Ten quantum particles joined as a tree with seven leaves: bounds from springs

Ten distinguishable particles of mass 1 move in the three-dimensional continuum at zero total momentum. They are bonded along 1–2, 1–3, 1–4, 1–5, 1–6, 2–7, 2–10, 7–8, 7–9, and H = Σpᵢ²/2mᵢ + Σ_bonds v(r), with ħ = 1. Bound the ground-state energy E for v = −1/√r and v = r⁴.

Bounds are rounded outwards (lower ones down, upper ones up), and the constants in their formulas in the safe direction. Percentages come from the printed numbers.

If the kinetic energy is at least Σap², with each p conjugate to its bond, then E is at least the sum of the lowest levels e(a) of ap² + v. The naive split divides each particle's 1/2m equally among its bonds. Any springs kr²/2 on the bonds give a split that wastes nothing: if their ground state has ⟨r²⟩ = (3/2)D on a bond, then a = kD²/2 and p = Σₗ⟨rₗ·r⟩pₗ/⟨r²⟩ (optimized Hall–Post). In the tables D, a and e are rounded down in turn, and sums count each bond of a row. For k = 1 the normal modes' z = ω² solve (z − 1)⁴(z⁵ − 14z⁴ + 66z³ − 120z² + 69z − 10) = 0, and are 0.218, 0.644, 1, 1, 1, 1, 2.70, 4.28, 6.16, so Σω = ΣD ≈ 11.46.
bonds | naive a | D | a
1–2 | 1/10 + 1/6 = 4/15 | 1.14355 | 0.65385
1–3, 1–4, 1–5, 1–6 | 1/10 + 1/2 = 3/5 | 1.28627 | 0.82724
2–7 | 1/6 + 1/6 = 1/3 | 1.20203 | 0.72243
2–10 | 1/6 + 1/2 = 2/3 | 1.32039 | 0.87171
7–8, 7–9 | 1/6 + 1/2 = 2/3 | 1.32595 | 0.87907

For v = −1/√r, scaling gives e(a) ≥ −0.438042/a^(1/3). The best springs obey k ∝ 1/D^(5/4), solved by iteration (0.1 s) and rounded.
bond | naive e | e at k = 1 | tuned k | D | a | e
1–2 | −0.6806 | −0.50469 | 1 | 1.17410 | 0.68925 | −0.49590
1–3 (×4) | −0.5194 | −0.46663 | 0.75 | 1.47980 | 0.82117 | −0.46778
2–7 | −0.6318 | −0.48819 | 0.89 | 1.28874 | 0.73907 | −0.48450
2–10 | −0.5015 | −0.45856 | 0.7 | 1.56149 | 0.85338 | −0.46182
7–8 (×2) | −0.5015 | −0.45728 | 0.68 | 1.59888 | 0.86918 | −0.45900
Summing over bonds gives E ≥ −4.8945 (naive), −4.23252 (k = 1) and −4.23134 (tuned k). Parabolas α + 0.0238 kr²/2 that touch v lie above it, so envelope theory gives Σα + (3/2)Σω ≤ −5.8034 + 15.0421 × √0.0238, and E ≤ −3.4828. A Gaussian with variances sD has ⟨H⟩ ≤ 3.7606/s − 7.0515/s^(1/4), so E ≤ −4.1083 at s = 2.75. Write it as exp(−ρ²/4s). Any function of this hyperradius ρ sees at most −0.55713∇² − 15.885/√ρ in 27 dimensions, the operator that reproduces those terms, so E ≤ −4.1232. On a tree, a product of two-body ground states has no cross terms, so E ≤ 9 e(1) ≤ −3.9423, as e(1) ≤ −0.438041.
Thus −4.23134 ≤ E ≤ −4.1232. Relative to the best upper bound, the three splits fall short by 19%, 2.7% and 2.6%, and the envelope misses by 16%. Tuning the springs closes 1% of the gap left at k = 1.

For v = r⁴, scaling gives e(a) ≥ 3.79967 a^(2/3). The best springs obey k ∝ D, solved by iteration (0.1 s) and rounded.
bond | naive e | e at k = 1 | tuned k | D | a | e
1–2 | 1.574 | 2.8624 | 0.9 | 1.19577 | 0.64343 | 2.8319
1–3 (×4) | 2.703 | 3.3483 | 0.98 | 1.30062 | 0.82889 | 3.3528
2–7 | 1.826 | 3.0592 | 0.93 | 1.24230 | 0.71763 | 3.0456
2–10 | 2.899 | 3.4673 | 1 | 1.32439 | 0.87700 | 3.4813
7–8 (×2) | 2.899 | 3.4868 | 1 | 1.32781 | 0.88153 | 3.4933
Summing over bonds gives E ≥ 22.909 (naive), 29.7557 (k = 1) and 29.7566 (tuned k). Parabolas α + 3.99 kr²/2 that touch v lie below it, so envelope theory gives Σα + (3/2)Σω ≥ −8.474 + 16.965 × √3.99, and E ≥ 25.413. A Gaussian with variances sD has ⟨H⟩ ≤ 4.2413/s + 225.30 s², so E ≤ 30.132 at s = 0.211. Functions of its hyperradius see at most −0.62835∇² + 0.28774 ρ⁴ in 27 dimensions, so E ≤ 30.063. On a tree, a product of two-body ground states has no cross terms, so E ≤ 9 e(1) ≤ 34.198, as e(1) ≤ 3.79968.
Thus 29.7566 ≤ E ≤ 30.063. Relative to the best upper bound, the three splits fall short by 24%, 1.0% and 1.0%, and the envelope misses by 15%. Tuning the springs closes under 1% of the gap left at k = 1.